Stretching zero-point energy of chlorodisilane

Consider the 7 bonds of chlorodisilane (SMILES [SiH3][SiH2]Cl), leaving out all other motion: 1 is Si–Cl (2.093 Å, a = 1.49 Å⁻¹); 2 is Si–Si (2.354 Å, a = 1.2 Å⁻¹); 3 and 4 are Si–H (1.491 Å, a = 1.48 Å⁻¹); 5 and 6 are Si–H (1.491 Å, a = 1.46 Å⁻¹); 7 is Si–H (1.494 Å, a = 1.47 Å⁻¹). With Δrᵢ a bond's extension and aᵢ its Morse parameter, let xᵢ = aᵢΔrᵢ ∈ ℝ, pᵢ = −i∂/∂xᵢ and yᵢ = 1 − exp(−xᵢ). Wilson's kinetic matrix and B3LYP/def2-SVP force constants, rounded and without couplings under 0.4%, give symmetric matrices g and f. In cm⁻¹, H = p·gp + y·fy, with

p·gp = 2.41p₁² + 1.74p₂² + 38(p₃² + p₄²) + 36.9(p₅² + p₆²) + 37.4p₇² − 0.68p₁p₂ − 0.83(p₁p₃ + p₁p₄) − 0.79(p₂p₃ + p₂p₄) − 0.71(p₂p₅ + p₂p₆) − 0.72p₂p₇ − 0.84p₃p₄ − 0.85(p₅p₆ + p₅p₇ + p₆p₇),
y·fy = 31200y₁² + 29100y₂² + 32700(y₃² + y₄²) + 33700(y₅² + y₆²) + 32900y₇² + 1400y₁y₂ + 880(y₁y₃ + y₁y₄) + 400(y₁y₅ + y₁y₆) + 510(y₂y₃ + y₂y₄ + y₅y₆ + y₅y₇ + y₆y₇) + 460(y₂y₅ + y₂y₆) + 630y₂y₇ + 520y₃y₄.

Bound its lowest eigenvalue E. All claims are about this model, not about experiment.

Bounds, including any figure marked "at least", are rounded outwards (lower ones down, upper ones up); within lower bounds, ε and d·η/2 are rounded up, and the bonds' energies down. The percentages below come from the printed numbers.

Uncoupled, each bond would be a Morse oscillator with energy √(gᵢᵢfᵢᵢ) − gᵢᵢ/4, in all 273.609 + 224.585 + 2·1105.220 + 2·1105.912 + 1099.911 = 6020.369. Since |2gᵢⱼpᵢpⱼ| ≤ ε(gᵢᵢpᵢ² + gⱼⱼpⱼ²) for ε = |gᵢⱼ|/√(gᵢᵢgⱼⱼ), and likewise for f, paying for the cross terms leaves the shares (0.745, 0.6, 0.895, 0.895, 0.931, 0.931, 0.931) of the gᵢᵢ and (0.934, 0.931, 0.969, 0.969, 0.969, 0.969, 0.973) of the fᵢᵢ. So E ≥ 228.28 + 167.91 + 2·1029.59 + 2·1050.57 + 1047.05 = 5603.56, and with one quantum in bond 2 the next level is at least 5937.83.

Completing a square with any vector field F(x) gives p·gp ≥ div F − F·g⁻¹F. Take F = N(y − η) for a matrix N with diagonal d, so that div F = Σdᵢ(1 − yᵢ), and put η = f⁻¹d/2. What remains is a quadratic form, and

E ≥ tr N − d·η/2 whenever f − Nᵀg⁻¹N ⪰ 0.

For N = diag(236.8, 157.7, 1088.6, 1088.6, 1099.2, 1099.2, 1092.4) that matrix has the pivots 7140, 13300, 1060, 798, 721, 547, 4.79, and E ≥ 5862.5 − 44.98. The choice N = √(gf) makes the matrix vanish. Its trace is half the sum of the harmonic frequencies 433.1, 557.1, 2214.6, 2225.3, 2229.0, 2232.8, 2234.6, which before their rounding is at least 6063.3128. It has d = (272.57, 222.56, 1114.54, 1114.54, 1114.99, 1114.99, 1109.11) and η = (0.00362, 0.00301, 0.0168, 0.0168, 0.0163, 0.0163, 0.0166), whose unrounded values give d·η/2 ≤ 46.9052.

From above, take the product of exp(−bᵢ(1 − mᵢ)xᵢ + bᵢyᵢ), with b = (113.8, 129.3, 29.33, 29.33, 30.22, 30.22, 29.66) and means ⟨y⟩ = m = (0.00364, 0.00305, 0.0168, 0.0168, 0.0163, 0.0163, 0.0166). Its energy is 2986.97 (kinetic) + 2987.33 (variances) + 46.97 (m·fm). Ritz's method multiplies it by polynomials in y. Each distance below is to the best opposite bound, 6016.4076 or 6016.4176, relative to the anharmonic correction 46.9052.

method | bound | distance | time
N diagonal | ≥ 5817.52 | 424% | 30 ms
N on bonds that meet (31 entries) | ≥ 6013.8 | 5.6% | 60 ms
N full (49 entries) | ≥ 6016.4076 | 0.021% | 20 ms
degree 0 (1 function) | ≤ 6021.3 | 10% | 40 ms
degree 2 (36 functions) | ≤ 6016.490 | 0.18% | 50 ms
degree 4 (330 functions) | ≤ 6016.419 | 0.024% | 80 ms
degree 6 (1716 functions) | ≤ 6016.4176 | 0.021% | 200 ms

Temple's inequality cannot start, since 5937.83 is 78.6 below the trial energy. So 6016.4076 ≤ E ≤ 6016.4176 for chlorodisilane, and the uncoupled value is too high by at least 3.9.

Forcing some entries of N to zero, and maximizing its trace again, shows what the 5 kinds of pair with the largest |NᵢⱼNⱼᵢ| are worth; the loss is the fall in the lower bound. Couplings are relative to the geometric mean of the diagonal, and the correlation of the y's is the Ritz state's.

pairs | bonds | in g | in f | correlation | loss
(1,2) | Si–Cl, Si–Si | −0.166 | 0.023 | −0.096 | 37
(1,3) (1,4) | Si–Cl, Si–H | −0.043 | 0.014 | −0.023 | 23
(2,3) (2,4) | Si–Si, Si–H | −0.049 | 0.008 | −0.021 | 28
(2,5) (2,6) | Si–Si, Si–H | −0.044 | 0.007 | −0.019 | 25
(2,7) | Si–Si, Si–H | −0.045 | 0.010 | −0.021 | 16

For other masses, recalculate the full N, and the Ritz value at degree 6 with b and m adapted to the new g. A deuteron on bond 3 makes g₃₃ = 19.69 and 5708.123 ≤ E ≤ 5708.135. A deuteron on bond 5 makes g₅₅ = 19.09 and 5707.477 ≤ E ≤ 5707.488. A deuteron on bond 7 makes g₇₇ = 19.34 and 5709.005 ≤ E ≤ 5709.016. In this model deuterium therefore prefers bond 5 (Si–H), by at least 0.63 cm⁻¹.

Gaps and ratios use the printed bounds unless stated. Intermediate decimals and uncertified values are each rounded from full precision. The final lower bound is that of the full N, kept to eight decimals.